Order of two Bloch levels at k = (1/2, 1/2, 0) in a body-centred tetragonal lattice with space group I4₁22

A particle in the infinite continuum has H = −∇² + V, with

V = 3 C₁
C₁ = cos(2x + y) sin z − cos(2x − y) cos z − cos(x + 2y) sin z − cos(x − 2y) cos z

The coordinates are the phases bᵢ·r of the conventional cell's reciprocal basis, so ∇² = ∂x² + ∂y² + 0.75∂z², with energies in units of ħ²b₁²/2m. Reciprocal vectors G = (h, j, l) have integer entries with h + j + l even, and |G|² = h² + j² + 0.75l².

At Bloch vector k = (1/2, 1/2, 0), sector A is even under (x, y, z) → (−x, −y, z) and (−y, −x, −z). Sector B is odd under (−x, −y, z) and (−y, −x, −z). Bound their lowest levels, E_A and E_B, and Δ = E_B − E_A.

Bounds are rounded outwards (lower ones down, upper ones up). Percentages, and bounds on Δ for this V, come from the printed numbers.

Term by term V ≥ −(3×4) = −12, and subdividing the cell proves V ≥ v = −7.47.

Sector A has symmetrized waves of kinetic energy 0.5, 1.25, 2.5, …, of which ten are needed.

function | kinetic energy t | mean square
f₁ = cos(x/2 + y/2) | 0.5 | 1/2
f₂ = cos(3x/2 + y/2) sin z − cos(x/2 + 3y/2) sin z | 3.25 | 1/2
f₃ = cos(x/2 + y/2) cos 2z | 3.5 | 1/4
f₄ = cos(3x/2 − 3y/2) cos z | 5.25 | 1/4
f₅ = cos(5x/2 − y/2) cos z + cos(x/2 − 5y/2) cos z | 7.25 | 1/2
f₆ = cos(5x/2 + 3y/2) sin z − cos(3x/2 + 5y/2) sin z | 9.25 | 1/2
f₇ = cos(5x/2 + y/2) sin 2z − cos(x/2 + 5y/2) sin 2z | 9.5 | 1/2
f₈ = cos(7x/2 − y/2) sin 2z − cos(x/2 − 7y/2) sin 2z | 15.5 | 1/2
f₉ = cos(7x/2 − 5y/2) + cos(5x/2 − 7y/2) | 18.5 | 1
f₁₀ = cos(7x/2 − 5y/2) cos 2z + cos(5x/2 − 7y/2) cos 2z | 21.5 | 1/2

C₁f₁ = (1/2) f₂ − f₄ − (1/2) f₅ + (1/2) f₆
Vf₁ = 1.5 f₂ − 3 f₄ − 1.5 f₅ + 1.5 f₆
C₁f₄ = −(1/2) f₁ − (1/2) f₃ − (1/4) f₇ + (1/4) f₈ − (1/4) f₉ − (1/4) f₁₀
Vf₄ = −1.5 f₁ − 1.5 f₃ − 0.75 f₇ + 0.75 f₈ − 0.75 f₉ − 0.75 f₁₀

So f₁ has energy θ = 0.5, and squared couplings (after normalization) w₂ = 1.5² = 2.25, w₄ = 3²/2 = 4.5, w₅ = 1.5² = 2.25 and w₆ = 1.5² = 2.25. Orthogonal to f₁ and f₄, H ≥ t + v ≥ 1.25 − 7.47 = −6.22. So E = −6.23 is a lower bound if the Schur complement of H − E on f₁ and f₄ is nonnegative. Each other function lowers that by at most the product of its couplings over t + v − E, which leaves 1/2 × [[a, b], [b, c]], with
a = 6.73 − 2.25/2.01 − 2.25/6.01 − 2.25/8.01 ≥ 4.955
c = 5.74 − 1.125/2.26 − 0.5625/8.26 − 0.5625/14.26 − 1.125/17.26 − 0.5625/20.26 ≥ 5.041
b = −1.5
As a > 0 and ac ≥ b², E_A ≥ −6.23. From above, f₁ + u f₄ has energy (0.5 − 3 u + 2.625 u²)/(1 + 0.5 u²), and u = 0.54 gives E_A ≤ −0.30.

Sector B starts at t = 0.5, 1.25, 2.5, …, of which 15 are needed.

function | t | mean square
g₁ = sin(x/2 + y/2) | 0.5 | 1/2
g₂ = sin(3x/2 − y/2) − sin(x/2 − 3y/2) | 2.5 | 1
g₃ = sin(3x/2 + y/2) sin z − sin(x/2 + 3y/2) sin z | 3.25 | 1/2
g₄ = sin(x/2 + y/2) cos 2z | 3.5 | 1/4
g₅ = sin(3x/2 − y/2) sin 2z + sin(x/2 − 3y/2) sin 2z | 5.5 | 1/2
g₆ = sin(3x/2 − y/2) cos 2z − sin(x/2 − 3y/2) cos 2z | 5.5 | 1/2
g₇ = sin(5x/2 − y/2) cos z − sin(x/2 − 5y/2) cos z | 7.25 | 1/2
g₈ = sin(5x/2 + 3y/2) sin z − sin(3x/2 + 5y/2) sin z | 9.25 | 1/2
g₉ = sin(5x/2 + y/2) sin 2z − sin(x/2 + 5y/2) sin 2z | 9.5 | 1/2
g₁₀ = sin(5x/2 − 3y/2) sin 2z + sin(3x/2 − 5y/2) sin 2z | 11.5 | 1/2
g₁₁ = sin(5x/2 + 5y/2) | 12.5 | 1/2
g₁₂ = sin(7x/2 + 3y/2) + sin(3x/2 + 7y/2) | 14.5 | 1
g₁₃ = sin(7x/2 − y/2) sin 2z + sin(x/2 − 7y/2) sin 2z | 15.5 | 1/2
g₁₄ = sin(5x/2 + 5y/2) cos 2z | 15.5 | 1/4
g₁₅ = sin(7x/2 + 3y/2) cos 2z + sin(3x/2 + 7y/2) cos 2z | 17.5 | 1/2

C₁g₁ = −(1/2) g₃ − (1/2) g₇ + (1/2) g₈
Vg₁ = −1.5 g₃ − 1.5 g₇ + 1.5 g₈
C₁g₃ = −(1/2) g₁ + (1/4) g₂ + (1/2) g₄ + (1/4) g₅ − (1/4) g₆ + (1/4) g₉ − (1/4) g₁₀ − (1/2) g₁₁ + (1/4) g₁₂ − (1/4) g₁₃ + (1/2) g₁₄ − (1/4) g₁₅
Vg₃ = −1.5 g₁ + 0.75 g₂ + 1.5 g₄ + 0.75 g₅ − 0.75 g₆ + 0.75 g₉ − 0.75 g₁₀ − 1.5 g₁₁ + 0.75 g₁₂ − 0.75 g₁₃ + 1.5 g₁₄ − 0.75 g₁₅

Here θ = 0.5, and w₃ = 1.5² = 2.25, w₇ = 1.5² = 2.25 and w₈ = 1.5² = 2.25. Keeping g₁ and g₃, with E = −6.23 below 1.25 − 7.47:
a = 6.73 − 2.25/6.01 − 2.25/8.01 ≥ 6.074
c = 9.48 − 1.125/1.26 − 1.125/2.26 − 1.125/4.26 − 0.5625/8.26 − 0.5625/10.26 − 2.25/11.26 − 1.125/13.26 − 1.6875/14.26 − 0.5625/16.26 ≥ 7.264
b = −1.5
As a > 0 and ac ≥ b², E_B ≥ −6.23. From above, g₁ + u g₃ has energy (0.5 − 3 u + 3.25 u²)/(1 + u²), and u = 0.44 gives E_B ≤ −0.15.

So far −5.93 ≤ Δ ≤ 6.08, which leaves the order open. Now let P project on a sector's n functions of least kinetic energy, listed above or not. Ritz's upper bound ignores the rest. Schur's lower bound keeps the couplings to them, but lowers V to −7.47 among them. Aronszajn's lowers W = V + 7.47 ≥ 0 to WP(PWP)⁻¹PW, and also bounds the second level, which Temple's inequality needs.

sector | n | Ritz (upper) | Schur | Aronszajn | Temple | (upper − best lower)/splitting | time
A | 1 | 0.50 | −6.23 | −6.23 | no bound | 1537% | 4 ms
A | 3 | 0.26 | −5.16 | −4.44 | no bound | 1073% | 4 ms
A | 7 | −0.41 | −4.02 | −3.16 | no bound | 628% | 5 ms
A | 16 | −1.13 | −2.10 | −1.89 | −17.09 | 174% | 5 ms
A | 36 | −1.44 | −1.60 | −1.59 | −3.56 | 34% | 9 ms
A | 81 | −1.5364 | −1.5442 | −1.5437 | −1.7286 | 1.7% | 21 ms
A | 179 | −1.542290 | −1.542368 | −1.542365 | −1.545990 | 0.017% | 64 ms
A | 327 | −1.54235610 | −1.54235710 | −1.54235709 | −1.54242832 | 0.00023% | 0.2 s
B | 1 | 0.50 | −6.23 | −6.23 | no bound | 1537% | 4 ms
B | 3 | 0.50 | −4.95 | −4.41 | no bound | 1121% | 4 ms
B | 7 | −0.30 | −3.18 | −2.53 | no bound | 509% | 5 ms
B | 16 | −0.70 | −1.74 | −1.51 | no bound | 185% | 5 ms
B | 36 | −1.02 | −1.15 | −1.14 | −5.30 | 27% | 8 ms
B | 81 | −1.0988 | −1.1062 | −1.1058 | −1.5013 | 1.6% | 20 ms
B | 179 | −1.10436 | −1.10448 | −1.10448 | −1.11533 | 0.027% | 69 ms
B | 327 | −1.10446237 | −1.10446339 | −1.10446338 | −1.10462016 | 0.00023% | 0.2 s

Hence 0.43789272 ≤ Δ ≤ 0.43789472, and A is lower. Among all the levels at this k (uncertified), E_A is band 1 and E_B is band 2.

First-order perturbation theory gives Δ = 0, missing the splitting. Second order gives 0.5 − 2.25/2.75 − 4.5/4.75 − 2.25/6.75 − 2.25/8.75 ≈ −1.856 for A, which is provably too low, by about 72% of |Δ|. For B it gives 0.5 − 2.25/2.75 − 2.25/6.75 − 2.25/8.75 ≈ −0.909, which is provably too high, by about 45% of |Δ|.

With λV in place of V, the two unrounded second-order sums predict Δ ≈ 0.9474 λ².

λ | predicted | certified Δ
−1 | 0.947 | [0.437, 0.438]
0.25 | 0.0592 | [0.0566, 0.0567]
0.5 | 0.237 | [0.200, 0.201]
1 | 0.947 | [0.437, 0.438]
2 | 3.79 | [0.434, 0.435]
4 | 15.2 | [0.329, 0.337]